From density inequalities to an energy bound: Es³⁺

The einsteinium ion Es³⁺ has 96 electrons and a fixed nucleus, with H = Σᵢ(−½∇ᵢ² − 99/rᵢ) + W (continuum, nonrelativistic, atomic units), where W sums 1/rᵢⱼ over 4560 pairs. A state with density ρ has kinetic energy T ≥ K∫ρ^(5/3) with K = 2.235 (Lieb–Thirring, with Frank, Hundertmark, Jex and Nam's constant), and ⟨W⟩ ≥ D(ρ) − C∫ρ^(4/3) with C = 1.68 (Lieb–Oxford), where D is the Hartree energy. Use them to bound Es³⁺'s lowest energy E.

Bounds are rounded outwards (lower ones down, upper ones up). Gaps and percentages come from the printed numbers.

The Hartree–Fock determinant [Rn] 5f¹⁰ ⁵I gives E ≤ −30543. It has T = 30543 against K∫ρ^(5/3) = 22753, and a repulsion 486 below its Hartree energy against the allowance C∫ρ^(4/3) = 1067 (ρ spherically averaged). So Lieb–Thirring gives away 7790, or 26% of T, and Lieb–Oxford 581.

Without W, Lieb–Thirring gives E ≥ −1.471 × 99² × 96^(1/3) ≥ −66015, where the exact shells give −99²(2/2 + 8/8 + 18/18 + 32/32 + 36/50) ≥ −46261. To keep W, use D(ρ) ≥ ∫Vρ − D(σ), which drops D(ρ − σ) ≥ 0. Here σ is a sum of Gaussians of charges q and radii a, with the potential V = Σq erf(r/a)/r. Then E ≥ 96μ − D(σ) + ∫min[Kρ^(5/3) − Cρ^(4/3) − (99/r − V + μ)ρ], minimized over ρ at each point. With (q, a) = (2.7, 0.011), (14.2, 0.051), (37.6, 0.17), (39.8, 0.54) and μ = −2.9, E ≥ −46186. That beats the bare shells by 75.

Instead, apply Lieb–Thirring only to a share ε of T, just to tame the concave term, and keep the rest exact. As f(ρ) = εKρ^(5/3) − Cρ^(4/3) ≥ −C²ρ/(4εK), that costs about εT + 96C²/(4εK) = 30543ε + 30.3/ε, which suggests ε ≈ 0.031. The full bound is best at ε = 0.031, which leaves 96 electrons in h = −0.4845∇² − 99/r + V − C²/(0.124K), a shift of about 10.2. Then (q, a) = (1.2, 0.0087), (5.3, 0.034), (15.3, 0.093), (37.2, 0.25), (35.4, 0.82) gives D(σ) ≤ 11849.28 (the unrounded sum of self-energies near 66.0, 330, 1004, 2208, 610 and cross terms near 204, 222, 201, 58.5, 924, 882, 258, 2408, 741, 1733) and, per electron, the lower bounds 1s² −4414.15, 2s² −780.96, 2p⁶ −756.68, 3s² −207.79, 3p⁶ −195.94, 3d¹⁰ −173.93, 4s² −61.72, 4p⁶ −56.20, 4d¹⁰ −45.90, 4f¹⁴ −31.54, 5s² −22.09, 5p⁶ −19.85, 5d¹⁰ −15.90, 6s² −12.45, 6p⁶ −11.94, 5f¹⁰ −11.36, so E ≥ −20154.44 − 11849.28 ≥ −32004.

A better line under f is a tangent to its convex envelope g, taken at the local value of σ: f(ρ) ≥ g(σ) + g′(σ)(ρ − σ). For ε = 0.046, g = f above ρ = (C/(2εK))³ = 545, where the determinant has about 25 electrons. Now h = −0.477∇² − 99/r + V + g′(σ), with (q, a) = (0.14, 0.0043), (1.2, 0.01), (5.5, 0.036), (15.3, 0.095), (37.1, 0.25), (35.1, 0.81). The tables give its terms at a few radii (adding V's parts as rounded), and then its filled levels beside the unscreened ones.

r | σ | V | g′(σ)
0.01 | 104000 | 14 + 101 + 168 + 181 + 167 + 49 = 680 | 274
0.03 | 13900 | 5 + 40 + 140 + 176 + 167 + 49 = 577 | 45.2
0.1 | 1440 | 1 + 12 + 55 + 132 + 159 + 49 = 408 | −3.44
0.3 | 112 | 0.5 + 4.0 + 18.3 + 51.0 + 112.6 + 46.7 = 233.1 | −6.86
1 | 2.58 | 0.1 + 1.2 + 5.5 + 15.3 + 37.1 + 32.3 = 91.5 | −6.86
3 | under 0.001 | 0.05 + 0.40 + 1.83 + 5.10 + 12.37 + 11.70 = 31.45 | −6.86

subshell | electrons | −99²/(1.908n²) | determinant's orbital energy | level ≥
1s | 2 | −5137 | −4327 | −4242.01
2s | 2 | −1284 | −770 | −757.47
2p | 6 | −1284 | −746 | −736.55
3s | 2 | −571 | −202 | −201.51
3p | 6 | −571 | −190 | −190.94
3d | 10 | −571 | −168 | −170.82
4s | 2 | −321 | −55.2 | −57.69
4p | 6 | −321 | −49.6 | −52.54
4d | 10 | −321 | −39.0 | −42.74
4f | 14 | −321 | −24.2 | −28.89
5s | 2 | −205 | −13.5 | −18.57
5p | 6 | −205 | −11.2 | −16.44
5d | 10 | −205 | −6.89 | −12.62
6s | 2 | −143 | −2.77 | −9.15
6p | 6 | −143 | −2.00 | −8.66
5f | 10 | −205 | −1.92 | −8.14

With D(σ) ≤ 11939.70 (the unrounded sum of self-energies near 1.82, 57.4, 335, 983, 2196, 607 and cross terms near 17.4, 24.0, 25.4, 23.4, 6.85, 199, 217, 201, 58.7, 935, 912, 269, 2395, 743, 1733) and ∫[σg′(σ) − g(σ)] ≤ 417.03, E ≥ −19351.24 − 11939.70 − 417.03 ≥ −31708. Other shares, with σ refitted, give:

ε | constant shift: E ≥ | tangent: E ≥ | gain
0.01 | −33399 | −33390 | 9
0.02 | −32193 | −32115 | 78
0.09 | −33374 | −31926 | 1448
0.2 | −37732 | −32841 | 4891

Evaluating each step in the determinant splits the gap (uncertified):

step | constant, ε = 0.031 | tangent, ε = 0.046
Lieb–Oxford | 581 | 581
Lieb–Thirring on εT | 241 | 358
replacing f by a line | 616 | 209
D(ρ − σ) | 3 | 4
the rest (orbital relaxation, mesh and rounding) | 20 | 13

The pointwise, constant and tangent bounds miss the determinant by 51%, 4.8% and 3.8% of its energy. In the last, Lieb–Oxford causes 50% of the gap. The bound −31708 closes 93% of the bare shells' gap. Onsager's smearing, which needs no share of T, gives the best bound, E ≥ −31017. The pointwise, constant and tangent bounds took 0.5, 1 and 8 seconds, but the constant one started from the σ of Onsager's bound, which took 7.